Boundary terms in a cluster bound for the Kondo lattice model on the triangular tube at n = 4/3

Spin-½ electrons move on an infinite one-dimensional lattice with sites A, B and C in each cell. Each site i also has a localized spin ½, labelled i′. Each cell's bonds, with the far end's cell offset in brackets, are of two types:
  α (legs): A–A(1), B–B(1), C–C(1)
  β (rungs): A–B, A–C, B–C
Each site has four bonds.

  H = −Σ_bonds t T_ij + Σ_sites J_K S_i·S_i′,

with T_ij = Σ_σ (c†_iσ c_jσ + h.c.), n_i = n_i↑ + n_i↓ and S_i the spin at i. Here t = 1 and J_K = −2. There are n = 4/3 electrons per site, or 4 per cell, and e is the ground-state energy per site.

Take the cluster A0 B0 A1, with sites numbered 1 to 3 in that order. Sites are named by position, so B1 is site B of cell 1. Which equalities between the means of equivalent operators raise its lower bound on e most, starting from equal weights?

Bounds are rounded outwards (lower ones down, upper ones up). Gaps and percentages come from the printed numbers.

Averaging a ground state over the lattice's symmetries keeps its energy and gives equivalent terms equal means. All sites are equivalent. So if a cluster operator h has the same total coefficient, for each type of term, as one cell of H − μ Σ n_i, then 3e − 4μ = ⟨h⟩, which is at least the lowest level λ of h over all sectors of particle number and Sᶻ. Each bound has its own best μ, and a cluster's means refer to a mixture of the lowest states of h with the right density. The cluster has the bonds α 13, β 12. Equal weights give
  h = −3(T_12 + T_13) − 2(S_1·S_1′ + S_2·S_2′ + S_3·S_3′) − μ[(n_1 + n_2 + n_3)],
and e ≥ −2.8856 at μ ≈ 0.44. The largest sector has 56 states. Some of the means that should agree are (uncertified)
  S_1·S_1′ 0.038, S_2·S_2′ 0.058, S_3·S_3′ 0.058;
  n_1 1.025, n_2 1.487, n_3 1.487.

Upper bounds come from trial states. Uncorrelated sites, filled at random so as to minimize just the on-site terms, have energy −1/3. A Fermi sea among frozen local spins (hardly any net spin) gives e ≤ −1.6018. Matrix-product states of bond dimension 16, 40 and 100 give e ≤ −1.4910, −1.5754 and −1.6032. A gap is the distance from a lower bound to −1.6032, relative to the energy −1/3 + 1.6032 ≈ 1.2699 gained over the uncorrelated sites.

If operators F and G are equivalent in the lattice, a multiple of F − G may be added to h, and the best one forces ⟨F⟩ = ⟨G⟩. We write d_i = n_i↑ n_i↓ and X_ij = Σ_σ (c†_iσ c_jσ + h.c.) n_i,−σ. For the five types of operator whose means disagree most, among simple ones on up to three orbitals, imposing just the most violated relation gives
  n_2 − n_1, with mean 0.462: e ≥ −2.8028;
  X_21 − X_12, with mean 0.339: e ≥ −2.8078;
  X_31 − X_13, with mean 0.339: e ≥ −2.8078;
  d_2 − d_1, with mean 0.286: e ≥ −2.8148;
  n_1 d_2 − n_2 d_1, with mean 0.110: e ≥ −2.8639.
Each step below makes such trials and keeps the best, reoptimizing all coefficients. An arrow is a translation, and ~ another symmetry.
step | F | G | their sites | ⟨F⟩, ⟨G⟩ before | both after | lower bound | its rise as a share of the starting gap
1 | n_2 | n_1 | B0 ~ A0 | 1.487, 1.025 | 1.220 | −2.8028 | 6.5%
2 | n_3 | n_1 | A1 → A0 | 1.560, 1.220 | 1.333 | −2.7481 | 4.3%
3 | S_2·S_2′ | S_1·S_1′ | B0 ~ A0 | 0.086, 0.033 | 0.051 | −2.7344 | 1.1%
4 | n_1 S_3·S_3′ | n_3 S_1·S_1′ | A0 A1 ~ A1 A0 | 0.117, 0.067 | 0.085 | −2.7280 | 0.5%
5 | n_2 S_1·S_2′ | n_1 S_1′·S_2 | B0 A0 ~ A0 B0 | −0.006, −0.042 | −0.031 | −2.7274 | 0.05%
6 | d_3 S_1′·S_3′ | d_1 S_1′·S_3′ | A1 A0 ~ A0 A1 | −0.112, −0.118 | −0.116 | −2.7273 | 0.01%

Steps 4, 5 and 6 bring in operators that h did not contain. Rounded to three decimals, the final certificate, at μ = 1.288, adds to h
  1.014(n_2 − n_1) + 1.045(n_3 − n_1) + 0.772(S_2·S_2′ − S_1·S_1′) + 0.514(n_1 S_3·S_3′ − n_3 S_1·S_1′) + 0.113(n_2 S_1·S_2′ − n_1 S_1′·S_2) + 0.122(d_3 S_1′·S_3′ − d_1 S_1′·S_3′).
With 0, 1, 2, … electrons the lowest levels are about 0.00, −6.92, −12.76, −13.313, −13.334, −10.95, −7.73. The proved minimum gives e ≥ [−13.3337 + 1.288 × 4]/3 ≥ −2.7273.

Optimizing the weights of H's terms imposes 4 relations and gives −2.7288. Whole families (on any orbitals, primed or not), with S_ij = ½ c†_i σ c_j + h.c. (σ being the Pauli matrices), add to that:
family | more relations | lower bound | share of that gap closed
+ d_k S_i·S_j | 9 | −2.7271 | 0.2%
+ n_k S_i·S_j | 9 | −2.7271 | 0.2%
+ S_i·S_j | 3 | −2.7273 | 0.1%
+ S_k·S_ij | 3 | −2.7274 | 0.1%
+ the families on up to two orbitals together | 11 | −2.7271 | 0.2%
+ the families on up to three orbitals together | 32 | −2.7271 | 0.2%
The single families' largest mismatches at the optimized weights are d_2 S_1·S_2′ 0.020 against d_1 S_1′·S_2 0.001; n_2 S_1·S_2′ 0.017 against n_1 S_1′·S_2 −0.031; S_1·S_2′ −0.003 against S_1′·S_2 −0.032; S_1′·S_12 −0.032 against S_2′·S_12 −0.056.
The families d_i, X_ij and n_i d_j, with eight relations in all, gain next to nothing alone and have no row. The last row took <0.1 s from a warm start, and the six chosen relations reach 99.9% of its gain over their starting point.

The gap 1.1239 of the best bound splits among the terms of H by the difference of their uncertified means:
term | coefficient per site | mean in the bound | in the best trial state | part of the gap
S_i·S_i′ | −2 | 0.0541 | 0.0811 | −0.054
T_ij on α bonds | −1 | 1.3094 | 0.7905 | 0.519
T_ij on β bonds | −1 | 1.3094 | 0.6506 | 0.659

Result: −2.7271 ≤ e ≤ −1.6032, a gap of 89%. The lower bound comes from adding the family d_k S_i·S_j, by a separate certificate that is not shown.